The transverse-field Ising model on a 13-site fragment of the kagome lattice, at Γ = 3

With Pauli matrices on 13 sites, H = C − Γ Σ Xᵢ and C = Σ J ZᵢZⱼ over 16 bonds:
J = 2 on 1–3, 10–12
J = 1 on 2–4, 3–5, 5–7, 6–7, 7–8, 7–9, 8–10, 11–13
J = −1 on 1–2, 4–6, 5–6, 8–9, 9–11, 12–13
Bound the lowest energy E₀.

Bounds are rounded outwards (lower ones down, upper ones up), and the values g(b) are rounded down before they are summed. Errors come from the printed bounds.

C is least, −14, in 32 configurations, such as {3,7,10} down, which frustrates 2–4, 11–13. So −14 − 13×3 = −53 ≤ E₀ ≤ −39, the energy with every X = 1. Give each site half of its bonds' energy, of size at most ½Σ|J|. Xᵢ anticommutes with that, so E₀ ≥ −4×√(3² + 1²) − 8×√(3² + 1.5²) − √(3² + 2²) ≥ −43.088.

No off-diagonal element is positive, so E₀ ≥ min Hψ/ψ over configurations, for any ψ > 0 (Barta). Take ψ = r^(C/2) with r = 0.849. If flipping site i raises C by 2bᵢ, then Hψ/ψ = Σ g(bᵢ) with g(b) = −b/2 − 3×0.849ᵇ, which is at least −3.559 at b = 4, −3.336 at 3, −3.163 at 2, −3.047 at 1, −3 at 0, −3.034 at −1, −3.163 at −2, −3.403 at −3, −3.775 at −4. The worst configuration at each value of C:
C | configurations | down spins of the worst | Hψ/ψ
−14 | 32 | {3,7,10} | g(4) + 8g(3) + 4g(0) ≥ −42.247
−12 | 48 | {1,2,3,7,10} | g(4) + 6g(3) + 2g(2) + 2g(0) + 2g(−1) ≥ −41.969
−10 | 146 | {2,3,4,7,10} | g(4) + 6g(3) + 2g(1) + 2g(0) + 2g(−2) ≥ −41.995
−8 | 400 | {2,7,10} | g(4) + 5g(3) + g(2) + g(1) + 3g(0) + 2g(−3) ≥ −42.255
−6 | 548 | {1,3,4,5,6,8,9,11} | g(4) + 3g(3) + 3g(2) + g(1) + g(0) + 2g(−1) + 2g(−3) ≥ −41.977
−4 | 896 | {2,4,7,10} | g(4) + 4g(3) + 2g(1) + 2g(0) + 2g(−2) + 2g(−3) ≥ −42.129
−2 | 1342 | {1,3,4,5,6,8…12} | g(4) + 2g(3) + 2g(2) + 2g(1) + 2g(0) + 4g(−3) ≥ −42.263
0 | 1312 | {1,3,5,6,8,9,12} | g(4) + 2g(3) + 4g(1) + 4g(−2) + 2g(−3) ≥ −41.877
2 | 1240 | {1,3,4,5,6,8,9,10,12} | g(4) + g(3) + g(2) + 3g(1) + g(0) + 2g(−2) + 4g(−3) ≥ −42.137
4 | 1072 | {2,7,8,10,12} | g(3) + 2g(2) + 2g(1) + 2g(0) + g(−2) + 5g(−3) ≥ −41.934
6 | 622 | {1,3,5,6,8,9,10,12} | g(4) + 4g(1) + 4g(−2) + 4g(−3) ≥ −42.011
8 | 336 | {2,4,7,8,10,12} | g(2) + 3g(1) + g(0) + 3g(−2) + 5g(−3) ≥ −41.808
10 | 164 | {1,3…10,12} | g(2) + g(1) + g(0) + 3g(−1) + 2g(−2) + 4g(−3) + g(−4) ≥ −42.025
12 | 32 | {1,3,5,6,7,8,10,12} | g(1) + g(0) + 2g(−1) + 4g(−2) + 5g(−3) ≥ −41.782
14 | 2 | {1,3,5…10,12} | 4g(−1) + 4g(−2) + 4g(−3) + g(−4) ≥ −42.175
So Barta's bound is E₀ ≥ −42.263.

The eigenvector certifies −40.93552 ≤ E₀ ≤ −40.93551. It has mean X ≈ 0.95, and weight ≈ 0.037 on the 32 minima of C. Optimized Barta and Rayleigh bounds, with sizes counted after symmetry, and errors from that upper end relative to the 1.93551 that it gains below −39:
  log ψ ∝ C (1 parameter): −42.254 (68%) and −40.910 (1.3%)
  a weight per bond (8 parameters): −41.871 (48%) and −40.914 (1.1%)
  + ZᵢZⱼ at distance 2 (19 parameters, 0.2 s): −41.176 (12%) and −40.93477 (0.038%)
  + all ZᵢZⱼ (42 parameters, 0.5 s): −41.035 (5.1%) and −40.93533 (<0.01%)
  + any function of each bᵢ (46 parameters, 0.7 s): −40.978 (2.2%) and −40.93548 (<0.01%)
Minimizing ⟨H⟩ subject only to ⟨O†O⟩ ≥ 0 needs no enumeration. It gives −40.996 (3.1%; 133 moments) with O spanned by 1 and single Paulis, −40.996 (3.1%; 271 moments) with bond ZZ too and −40.93651 (0.052%; 1682 moments, 1 s) with all bond strings.

The two simple lower bounds at other fields, each retuned, with wC shared out among the sites and the rest bounded by C's minimum:
Γ | w | anticommutation ≥ | r | Barta ≥ | E₀ ≤
0.25 | 0.2 | −16.08 | 0.44 | −15.18 | −14.84
1 | 0.9 | −22.29 | 0.666 | −20.57 | −19.15
10 | 1 | −131.30 | 0.9511 | −131.02 | −130.55